Anisotropic two-mode Rabi model with a Stark term: lowest level of a sector

A doublet (σz = ±1, σ₊ = σ₋† = |↑⟩⟨↓|) couples to untruncated oscillators a and b. In units of a's quantum,
H = a†a + b†b + σz − 0.1σz a†a + 0.4(abσ₊ + a†b†σ₋) + 0.1(a†b†σ₊ + abσ₋).
Enclose the lowest energy E among the states that H connects to |1,0,↓⟩ (one quantum in a, none in b).

Bounds are rounded outwards (lower ones down, upper ones up). Gaps, misses and percentage errors come from the printed numbers.

abσ₊ annihilates |1,0,↓⟩, and a†b†σ₊ and a†b†σ₋ alternately generate |1,0,↓⟩, |2,1,↑⟩, |3,2,↓⟩, |4,3,↑⟩, |5,4,↓⟩, …. In this chain d(n) = ⟨n|H|n⟩ and β(n) = ⟨n−1|H|n⟩², counting sites from 0.
|2j+1,2j,↓⟩: d(2j) = (2j+1) + 2j − 1 + 0.1(2j+1) = 4.2j + 0.1, β(2j) = 0.16(2j+1)(2j).
|2j+2,2j+1,↑⟩: d(2j+1) = (2j+2) + (2j+1) + 1 − 0.1(2j+2) = 3.8j + 3.8, β(2j+1) = 0.01(2j+2)(2j+1).
Thus d = 0.1, 3.8, 4.3, 7.6, 8.5, 11.4, 12.7, 15.2, … and β = 0, 0.02, 0.96, 0.12, 3.2, 0.3, 6.72, 0.56, ….

For any weight q > 0, a link can lower the energy by at most qψ(n)² + (β/q)ψ(n−1)², by a completed square. So H ≥ diag R, with R(n) = d(n) − q(n) − β(n+1)/q(n+1) and q(0) = 0. The weights q(2j) = 2j+1 and q(2j+1) = 1.6(2j+2) give, for n ≥ 1,
R(2j) = 4.2j + 0.1 − (2j+1) − 0.00625(2j+1) = 2.1875j − 0.90625,
R(2j+1) = 3.8j + 3.8 − 1.6(2j+2) − 0.16(2j+2) = 0.28j + 0.28.
So R = 0.09375, 0.28, 1.28125, 0.56, 3.46875, … and E ≥ R(0) = 0.09375.

Now keep sites 0 to 3 exact. For the tail, q(2j) = 1.25(2j+1) and q(2j+1) = 1.25(2j+2) give, for n ≥ 1,
R(2j) = 4.2j + 0.1 − 1.25(2j+1) − 0.008(2j+1) = 1.684j − 1.158,
R(2j+1) = 3.8j + 3.8 − 1.25(2j+2) − 0.128(2j+2) = 1.044j + 1.044.
Beyond site 3, R(n) ≥ R(4) = 2.21 ≥ x = 0.0941, so there the pivots of H − x, eliminated inwards by p(n) = d(n) − x − β(n+1)/p(n+1), are at least q(n). From q(4) = 6.25, rounding down:
p(3): 7.5059 − 3.2/6.25 → 6.9939
p(2): 4.2059 − 0.12/6.9939 → 4.1887
p(1): 3.7059 − 0.96/4.1887 → 3.4767
p(0): 0.0059 − 0.02/3.4767 → 0.0001
All are positive, so E ≥ 0.0941. The state ψ = (100, −4, 1) has Σψ² = 10017 and Σdψ² = 1000 + 60.8 + 4.3 = 1065.1, and the links subtract 2(400√0.02 + 4√0.96) ≥ 120.9, so ⟨H⟩ ≤ (1065.1 − 120.9)/10017 ≤ 0.0943.

The coupling lowers the level by S = d(0) − E ≈ 0.00575. Each row is a separate certificate, whose pivots keep more digits than the worked ones.
last site kept | lower (pivots) | upper (chain cut there) | gap/S | time
1 | 0.09420 | 0.09461 | 0.071 | 4 ms
2 | 0.0942465 | 0.0942488 | 4.0e-4 | 3 ms
3 | 0.09424718 | 0.09424730 | 2.1e-5 | 4 ms
4 | 0.0942472134 | 0.0942472138 | 7.0e-8 | 4 ms

The bound 0.09375 misses by 8.6% of S, of which 83% is ⟨R⟩ − R(0) and 17% the dropped squares. Uncertified, ⟨a†a⟩ ≈ 1.00, ⟨b†b⟩ ≈ 0.00183 and ⟨σz⟩ ≈ −0.997.

Second-order perturbation theory about site 0 gives 0.1 − 0.02/3.7 ≈ 0.0945946, which is too high by 6.0% of S. Fourth order adds (0.02/3.7²)(0.02/3.7 − 0.96/4.2) ≈ −0.0003260, and the sum, 0.0942686, is too high by 0.37% of S. Without the odd links (rotating-wave approximation) the lowest level is the unpaired |1,0,↓⟩, at 0.1, which is too high by 100% of S.

With the couplings scaled by λ, new round weights, and the miss and S taken from each row's upper bound:
λ | bound from the least R | E | its miss/S
0.25 | 0.099500 | [0.099660, 0.099661] | 47%
0.5 | 0.098000 | [0.098627, 0.098628] | 46%
1.5 | 0.085000 | [0.085922, 0.085923] | 6.6%
2 | 0.06800 | [0.07145, 0.07146] | 12%
3 | −0.0440 | [−0.0079, −0.0078] | 34%